The total spin of the ground state of a Heisenberg magnet on a ring of seven sites

Site i has spin sᵢ and spin vector Sᵢ (ħ = 1). How large can the total spin of a ground state be, and how much does a larger spin cost?
  H = S₁·S₂ + 3S₁·S₇ + S₂·S₃ + 3S₃·S₄ + 3S₄·S₅ + S₅·S₆ + 3S₆·S₇, with all spins 1/2

Bounds are rounded outwards (lower ones down, upper ones up). Percentages come from the rounded numbers as printed.

First take 3a − 3b − 2c + 2d, where a = (1,2)(3,4)(6,7), b = (1,2)(4,5)(6,7), c = (1,7)(2,6)(3,4), d = (1,7)(2,6)(4,5) are products of singlets (↑↓ − ↓↑)/√2, with the free spin up. Between two of them, Sᵢ·Sⱼ is −3/4 or 3/4 times the overlap if their bonds link i to j in an odd or even number of steps, and otherwise 0. So
  ⟨a|H|a⟩ = (3/4)(−1 − 3 − 3) = −21/4
  ⟨a|b⟩ = −1/2, ⟨a|H|b⟩ = (−3/8)(−1 − 3 − 3 − 3) = 15/4
  ⟨a|c⟩ = −1/2, ⟨a|H|c⟩ = (−3/8)(−1 − 3 − 3 − 3) = 15/4
  ⟨a|d⟩ = 1/4, ⟨a|H|d⟩ = (3/16)(−1 − 3 − 3 − 3 − 3) = −39/16
  ⟨b|H|b⟩ = (3/4)(−1 − 3 − 3) = −21/4
  ⟨b|c⟩ = 1/4, ⟨b|H|c⟩ = (3/16)(−1 − 3 − 3 − 3 − 3) = −39/16
  ⟨b|d⟩ = −1/2, ⟨b|H|d⟩ = (−3/8)(−1 − 3 − 3 − 3) = 15/4
  ⟨c|H|c⟩ = (3/4)(−3 − 3) = −9/2
  ⟨c|d⟩ = −1/2, ⟨c|H|d⟩ = (−3/8)(−3 − 3 − 3) = 27/8
  ⟨d|H|d⟩ = (3/4)(−3 − 3) = −9/2
and ⟨H⟩ = [9·(−21/4) − 18·(15/4) − 12·(15/4) + 12·(−39/16) + 9·(−21/4) + 12·(−39/16) − 12·(15/4) + 4·(−9/2) − 8·(27/8) + 4·(−9/2)]/[9 − 18·(−1/2) − 12·(−1/2) + 12·(1/4) + 9 + 12·(1/4) − 12·(−1/2) + 4 − 8·(−1/2) + 4] = −249/38 ≤ −6.5526.

If the spins of two groups of sites add up to p ≥ q, the scalar product of their spin vectors is at least −q(p + 1). Two groups of sites whose spins add up to p and q have, at total spin S, a scalar product of at least [S(S+1) − p(p+1) − q(q+1)]/2. When a block's field μ equals one of its allowed values of S, S(S+1)/2 − μS is least there. A multiplet of spin 3/2 or more has a member with Σᵢ Sᵢᶻ ≥ 3/2. On it, write H as the sum of the left sides in
  S₁·S₂ − (S₁ + S₂)ᶻ ≥ (2 − 2·(3/4))/2 − 1 = −3/4
  S₁·S₇ − (S₁ + S₇)ᶻ ≥ −3/4
  S₂·S₃ − (S₂ + S₃)ᶻ ≥ −3/4
  S₃·S₄ − (S₃ + S₄)ᶻ ≥ −3/4
  S₄·S₅ − (S₄ + S₅)ᶻ ≥ −3/4
  S₅·S₆ − (S₅ + S₆)ᶻ ≥ −3/4
  S₆·S₇ − (S₆ + S₇)ᶻ ≥ −3/4
  2S₄·(S₃ + S₅) ≥ −2·(1/2)·2 = −2
  2S₇·(S₁ + S₆) ≥ −2
  2Σᵢ Sᵢᶻ ≥ 3
The shared terms add up: −1 − 1 + 2 = 0 for S₁ᶻ, S₂ᶻ, S₇ᶻ, S₃ᶻ, S₄ᶻ, S₅ᶻ, S₆ᶻ; 1 + 2 = 3 for S₁·S₇, S₃·S₄, S₄·S₅, S₆·S₇. So its energy is at least −25/4 = −6.25.

Every ground state therefore has spin 1/2, and reaching spin 3/2 costs at least −25/4 + 249/38 = 23/76 ≥ 0.3026. Numerically (uncertified) the two energies are −6.680 and −5.617, so that is 28% of the true cost.